Testing six moments of three qubits

X, Y, Z are Pauli matrices. Does any state have these means?
  (a) ⟨X₂⟩ = −0.5, ⟨X₃⟩ = 0.1, ⟨Z₂⟩ = −0.7, ⟨X₂X₃⟩ = −0.1, ⟨Y₁Y₂⟩ = 0.4, ⟨Z₂X₃⟩ = 0.1
  (b) ⟨X₂⟩ = 0.6, ⟨X₃⟩ = −0.2, ⟨Z₂⟩ = −0.8, ⟨X₂X₃⟩ = −0.3, ⟨Y₁Y₂⟩ = 0.5, ⟨Z₂X₃⟩ = 0.2
  (c) ⟨X₂⟩ = 0.9, ⟨X₃⟩ = 0.6, ⟨Z₂⟩ = 0.6, ⟨X₂X₃⟩ = 0.3, ⟨Y₁Y₂⟩ = −0.1, ⟨Z₂X₃⟩ = 0.1
  (d) ⟨X₂⟩ = 0.4, ⟨X₃⟩ = −0.2, ⟨Z₂⟩ = −0.2, ⟨X₂X₃⟩ = −0.4, ⟨Y₁Y₂⟩ = 0.8, ⟨Z₂X₃⟩ = 0.2

(a) For A = x₁ + x₂·X₂ + x₃·iY₁X₂ + x₄·Z₂ + x₅·X₃ with real x, every state has ⟨A†A⟩ = xᵀMx ≥ 0. Here Mᵢⱼ is the real part of ⟨Oᵢ†Oⱼ⟩, for the operators O in A:
  M₁₁ = 1; M₁₂ = ⟨X₂⟩; M₁₃ = 0; M₁₄ = ⟨Z₂⟩; M₁₅ = ⟨X₃⟩
  M₂₂ = 1; M₂₃ = 0; M₂₄ = 0; M₂₅ = ⟨X₂X₃⟩
  M₃₃ = 1; M₃₄ = −⟨Y₁Y₂⟩; M₃₅ = 0
  M₄₄ = 1; M₄₅ = ⟨Z₂X₃⟩
  M₅₅ = 1
With the given numbers, M = [[1, −0.5, 0, −0.7, 0.1], [−0.5, 1, 0, 0, −0.1], [0, 0, 1, −0.4, 0], [−0.7, 0, −0.4, 1, 0.1], [0.1, −0.1, 0, 0.1, 1]]. No principal 2 × 2 minor is negative. Completing squares,
  10xᵀMx = (2/5)(5x₃ − 2x₄)² + (1/10)(−5x₁ + 10x₂ − x₅)² + (1/30)(15x₁ − 14x₄ + x₅)² + (1/105)(14x₄ + 11x₅)² + (61/7)x₅².

No square has a negative coefficient, which proves nothing by itself. But the means are those of |↑↑↑⟩ − 4|↑↓↑⟩ − |↓↑↑⟩ − |↓↑↓⟩ + |↓↓↓⟩ (with Z = 1 on ↑), of squared norm 20.

(b) With the given numbers, M = [[1, 0.6, 0, −0.8, −0.2], [0.6, 1, 0, 0, −0.3], [0, 0, 1, −0.5, 0], [−0.8, 0, −0.5, 1, 0.2], [−0.2, −0.3, 0, 0.2, 1]]. Completing squares,
  10xᵀMx = (5/2)(2x₃ − x₄)² + (1/10)(6x₁ + 10x₂ − 3x₅)² + (1/30)(−16x₁ + 15x₄ + 4x₅)² + (1/7710)(58x₁ + 257x₅)² − (3302/1285)x₁².

The squared forms are independent, so a negative coefficient makes xᵀMx negative for some x, and no state has these means. For example, A = 2 − X₂ + iY₁X₂ + 2Z₂ demands 10 − 4⟨X₂⟩ + 8⟨Z₂⟩ − 4⟨Y₁Y₂⟩ ≥ 0, but 10 − 4·0.6 + 8·(−0.8) − 4·0.5 = −0.8.

(c) With the given numbers, M = [[1, 0.9, 0, 0.6, 0.6], [0.9, 1, 0, 0, 0.3], [0, 0, 1, 0.1, 0], [0.6, 0, 0.1, 1, 0.1], [0.6, 0.3, 0, 0.1, 1]]. Completing squares,
  10xᵀMx = (1/10)(10x₃ + x₄)² + (1/10)(9x₁ + 10x₂ + 3x₅)² + (1/190)(19x₁ + 60x₄ + 33x₅)² + (1/1216)(−179x₄ + 64x₅)² − (11327/320)x₄².

No state has these means: A = 2 − X₂ − Z₂ − X₃ demands 7 − 4⟨X₂⟩ − 4⟨Z₂⟩ − 4⟨X₃⟩ + 2⟨X₂X₃⟩ + 2⟨Z₂X₃⟩ ≥ 0, but 7 − 4·0.9 − 4·0.6 − 4·0.6 + 2·0.3 + 2·0.1 = −0.6.

(d) With the given numbers, M = [[1, 0.4, 0, −0.2, −0.2], [0.4, 1, 0, 0, −0.4], [0, 0, 1, −0.8, 0], [−0.2, 0, −0.8, 1, 0.2], [−0.2, −0.4, 0, 0.2, 1]]. Completing squares,
  5xᵀMx = (1/5)(5x₃ − 4x₄)² + (1/5)(2x₁ + 5x₂ − 2x₅)² + (1/45)(−5x₁ + 9x₄ + 5x₅)² + (4/1845)(41x₁ + 4x₅)² + (148/41)x₅².

The means pass, and are those of 2|↑↓↓⟩ + 2|↓↑↓⟩ − |↓↓↑⟩ + |↓↓↓⟩, of squared norm 10.